Sharing out the kinetic energy in H₆⁵⁺ as a piece of the square lattice

Nuclei 1–6, each of charge 1, are fixed in the xy plane at (0,0), (1,0), (1,1), (2,0), (2,1) and (3,1), in units of 0.8. An electron in ℝ³, at distances r₁, …, r₆ from them, has H = −½Δ − 1/r₁ − … − 1/r₆ in atomic units. How well do fragments of fewer than 6 nuclei bound its ground energy E from below?

Bounds are rounded outwards (lower ones down, upper ones up). Gaps, and the percentages of them closed, come from the printed bounds.

The point group C₂h makes the sites within {1,6}, {2,5} and {3,4} equivalent. The distances are
site | to 1 | to 2 | to 3 | to 4 | to 5 | to 6
1 | 0 | 0.8 | 1.13 | 1.6 | 1.79 | 2.53
2 | 0.8 | 0 | 0.8 | 0.8 | 1.13 | 1.79
3 | 1.13 | 0.8 | 0 | 1.13 | 0.8 | 1.6

If H is an average of Hamiltonians with charges on fewer sites, E is at least the average of their ground energies, since H's ground state is a trial state for each of these fragments. If each fragment's weight is shared among its images under C₂h, it's enough to match the total charges 2 on {1,6}, 2 on {2,5} and 2 on {3,4}. Single atoms do best with charge 6 each and the weights 1/3, 1/3 and 1/3, which gives E ≥ −18. For more sites, a search with linear programs picks weights, and charges in steps of 0.5. Beyond pairs it skips some sets of sites, favouring the most spread out. Pairs are certified in spheroidal coordinates, larger fragments by Birman–Schwinger.

With nearest-neighbour pairs:
−½Δ − 4/r₁ − 2/r₂ (sites 0.8 apart) ≥ −10.599, weight 1/2
−½Δ − 2/r₂ − 4/r₃ (sites 0.8 apart) ≥ −10.599, weight 1/2
The charges add up: (1/2)(4) = 2 on {1,6}; (1/2)(2) + (1/2)(2) = 2 on {2,5}; (1/2)(4) = 2 on {3,4}. So E ≥ −(1/2)(10.599) − (1/2)(10.599) ≥ −10.599.

With all pairs:
−½Δ − 3/r₁ − 3/r₅ (sites 1.79 apart) ≥ −6.348, weight 2/3
−½Δ − 3/r₃ − 3/r₄ (sites 1.13 apart) ≥ −7.731, weight 1/3
The charges add up: (2/3)(3) = 2 on {1,6}; (2/3)(3) = 2 on {2,5}; (1/3)(6) = 2 on {3,4}. So E ≥ −(2/3)(6.348) − (1/3)(7.731) ≥ −6.809.

With triples:
−½Δ − 2/r₁ − 2/r₃ − 2.5/r₄ (sites 1.13, 1.6, 1.13 apart) ≥ −6.678, weight 1/6
−½Δ − 2.5/r₁ − 1.5/r₄ − 2/r₅ (sites 1.6, 1.79, 0.8 apart) ≥ −5.649, weight 1/2
−½Δ − 2.5/r₁ − 2/r₄ − 2/r₅ ≥ −6.458, weight 1/6
−½Δ − 2/r₂ − 1/r₃ − 2/r₅ (sites 0.8, 1.13, 0.8 apart) ≥ −5.588, weight 1/6
The charges add up: (1/6)(2) + (1/2)(2.5) + (1/6)(2.5) = 2 on {1,6}; (1/2)(2) + (1/6)(2) + (1/6)(4) = 2 on {2,5}; (1/6)(4.5) + (1/2)(1.5) + (1/6)(2) + (1/6)(1) = 2 on {3,4}. So E ≥ −(1/6)(6.678) − (1/2)(5.649) − (1/6)(6.458) − (1/6)(5.588) ≥ −5.946.

With quadruples:
−½Δ − 1.5/r₁ − 1.5/r₂ − 1/r₄ − 2/r₅ (sites 0.8, 1.6, 1.79, 0.8, 1.13, 0.8 apart) ≥ −6.038, weight 2/11
−½Δ − 1.5/r₁ − 1.5/r₂ − 1.5/r₅ − 1.5/r₆ (sites 0.8, 1.79, 2.53, 1.13, 1.79, 0.8 apart) ≥ −5.255, weight 1/11
−½Δ − 2/r₁ − 1/r₃ − 1.5/r₄ − 1.5/r₅ (sites 1.13, 1.6, 1.79, 1.13, 0.8, 0.8 apart) ≥ −5.628, weight 8/11
The charges add up: (2/11)(1.5) + (1/11)(3) + (8/11)(2) = 2 on {1,6}; (2/11)(3.5) + (1/11)(3) + (8/11)(1.5) = 2 on {2,5}; (2/11)(1) + (8/11)(2.5) = 2 on {3,4}. So E ≥ −(2/11)(6.038) − (1/11)(5.255) − (8/11)(5.628) ≥ −5.669.

All 6 nuclei together, with 12 Sturmian shells each, give −5.5006 ≤ E ≤ −5.4972 in 2.1 s. Gaps are measured from −5.4972.
fragments | site sets tried | lower | gap/(−E) | previous gap closed | added time
atoms | 3 | −18 | 227% | – | –
nearest-neighbour pairs | 2 | −10.599 | 93% | 59% | 0.3 s
all pairs | 8 | −6.809 | 24% | 74% | 0.3 s
triples | 7 | −5.946 | 8.2% | 66% | 13 s
quadruples | 8 | −5.669 | 3.1% | 62% | 20 s

By weight, the chosen pairs are 1.57 apart, against 1.24 over all 15 pairs. Searching again without one pair and its equivalents takes −6.809 to −6.995 for {1,5} and −6.995 for {3,4}. The pair bound lets each fragment choose its own state, with these uncertified moments:
state | ⟨−½Δ⟩ | ⟨1/r⟩ at 1,6 | ⟨1/r⟩ at 2,5 | ⟨1/r⟩ at 3,4
{1,5}, charges 3, 3 | 4.02 | 1.73 | 1.73 | –
{3,4}, charges 3, 3 | 4.08 | – | – | 1.97
all 6 | 1.8 | 0.835 | 1.42 | 1.38
On average they pay 4.04 of kinetic energy for 10.8 of attraction, where the real state pays 1.8 for 7.3.

The nuclei repel by at least 13.79, so the −10.599 from nearest-neighbour pairs, unlike the atoms' bound, puts this geometry above −0.5, the energy of hydrogen and 5 distant bare nuclei.